Hydrogen in a hard sphere with a square-planar field and an electric field

In atomic units and without spin, H = ½p² − 1/r + 7(x⁴ − 6x²y² + y⁴) + 10z in the continuum ball r < 1, with ψ = 0 at its wall. Enclose E, the lowest level with L_z ≡ 2 mod 4 and even parity in y. Levels are counted within that sector.

Bounds are rounded outwards (lower ones and floors down, upper ones up). Gaps come from the printed numbers.

Split off U = 7(x⁴ − 6x²y² + y⁴) + 10z, which is at least −7 − 10 = −17 in the ball. The rest separates, and local energies bound its first levels:
level | orbital (m) | at least | with U = −17
1 | 3d (2) | 14.96 | −2.04
2 | 4f (2) | 22.89 | 5.89
3 | 5g (2) | 32.03 | 15.03
4 | 4d (2) | 39.31 | 22.31
5 | 6h (2) | 42.37 | 25.37

Try f = r²(1 − r)Y(2, 2), where Y(ℓ, m) are normalized spherical harmonics with Condon–Shortley signs, taken real and going as cos mφ.
  (x⁴ − 6x²y² + y⁴)Y(2, 2) = r⁴[(8/21)Y(2, 2) − (16√3/231)Y(4, 2) + (4√10010/1001)Y(6, 6) + (0.017970)Y(6, 2)], and ⟨r⁴⟩ = 42/143.
  zY(2, 2) = r[(√7/7)Y(3, 2)], and ⟨r⟩ = 7/10.
With ⟨½p²⟩ = 18 and ⟨1/r⟩ = 3/2, E ≤ 18 − 1.5 + 112/143 ≤ 17.29, and the variance is 150.7. Temple's bound E ≥ ⟨H⟩ − variance/(ρ − ⟨H⟩) needs a floor ρ under level 2 but above ⟨H⟩, and 5.89 is too low.

To raise it, replace U by sU − 17(1 − s), so that every level rises with s. A floor ρ for one level then stays valid at larger s. There, each negative root of (H − ρ)v = μ(H − ρ)²v in a basis gives a floor ρ + 1/μ for one of the levels below (Lehmann). With 184 polynomials, and each s chosen beforehand from their Ritz values:
s | floor used | new floors, from level 1 | seconds, given the matrices
0.15 | 25.37 for level 5 | 0.58, 8.50, 17.64, 24.94 | 0.01
0.55 | 24.94 for level 4 | 7.39, 15.40, 24.59 | 0.01
1 | 24.59 for level 3 | 14.74, 23.06 | 0.01
With ρ = 23.06 as the floor for level 2, the single function f gives about 17.283 − 150.7/5.777, so E ≥ −9. Four orthogonal functions, each normalized, do better:
function | row of H | row of H² | coefficient
r²(1 − r)Y(2, 2) | 17.2832, 7.3615, 2.6968, 0 | 449.426, 858.250, 125.686, 57.164 | 30
r²(1 − r)(r − 7/10)Y(2, 2) | 7.3615, 47.1190, 0.9759, 2.3440 | 858.250, 3952.062, 122.006, 306.400 | −7
r³(1 − r)Y(3, 2) | 2.6968, 0.9759, 26.7404, 12.0296 | 125.686, 122.006, 1124.693, 2109.209 | −4
r³(1 − r)(r − 3/4)Y(3, 2) | 0, 2.3440, 12.0296, 66.0907 | 57.164, 306.400, 2109.209, 8520.994 | 1
That mixture has ⟨H⟩ ≈ 14544.1837/966 ≈ 15.0561, ⟨H²⟩ ≈ 223119.784/966 ≈ 230.973 and variance 4.29, so 14.52 ≤ E ≤ 15.06.

Lehmann's lower bound is Temple's for the best mixture. Here it and Ritz's upper bound use polynomials in r, x, y and z that vanish at the wall, and Δ ≈ 8.32 is the distance to level 2.
degree | functions | Lehmann from 23.06 | Ritz | gap/Δ | seconds, given the matrices
3 | 1 | −9 | 18 | 3.2 | 0.005
4 | 3 | 14.48 | 15.07 | 0.071 | 0.005
5 | 6 | 14.53 | 14.79 | 0.031 | 0.006
6 | 10 | 14.683 | 14.760 | 0.0093 | 0.006
7 | 16 | 14.707 | 14.749 | 0.0050 | 0.006
9 | 34 | 14.74466 | 14.74493 | 3.2e-5 | 0.007
11 | 61 | 14.744862 | 14.744909 | 5.6e-6 | 0.009
13 | 100 | 14.74490661 | 14.74490685 | 2.9e-8 | 0.008
The first floor, 5.89, is below E itself.

The best function has ⟨x⁴ − 6x²y² + y⁴⟩ ≈ 0.0735 (f has 0.112) and ⟨z⟩ ≈ −0.153 (f has 0), and its largest weights are 0.9069 on Y(2, 2), 0.0885 on Y(3, 2), 0.0041 on Y(4, 2), 3.1e-4 on Y(6, 6) and 1.1e-4 on Y(5, 2) (uncertified).

Scaling the applied fields:
factor | steps in s | level 2's floor before | after | lower | upper
0.1 | 1 | 21.19 | 22.93 | 15.0177 | 15.0178
0.3 | 1 | 17.79 | 23.00 | 15.0698 | 15.0699
0.7 | 2 | 10.99 | 23.07 | 14.9793 | 14.9794
1 | 3 | 5.89 | 23.06 | 14.7449 | 14.7450
1.3 | 4 | 0.79 | 22.99 | 14.3754 | 14.3755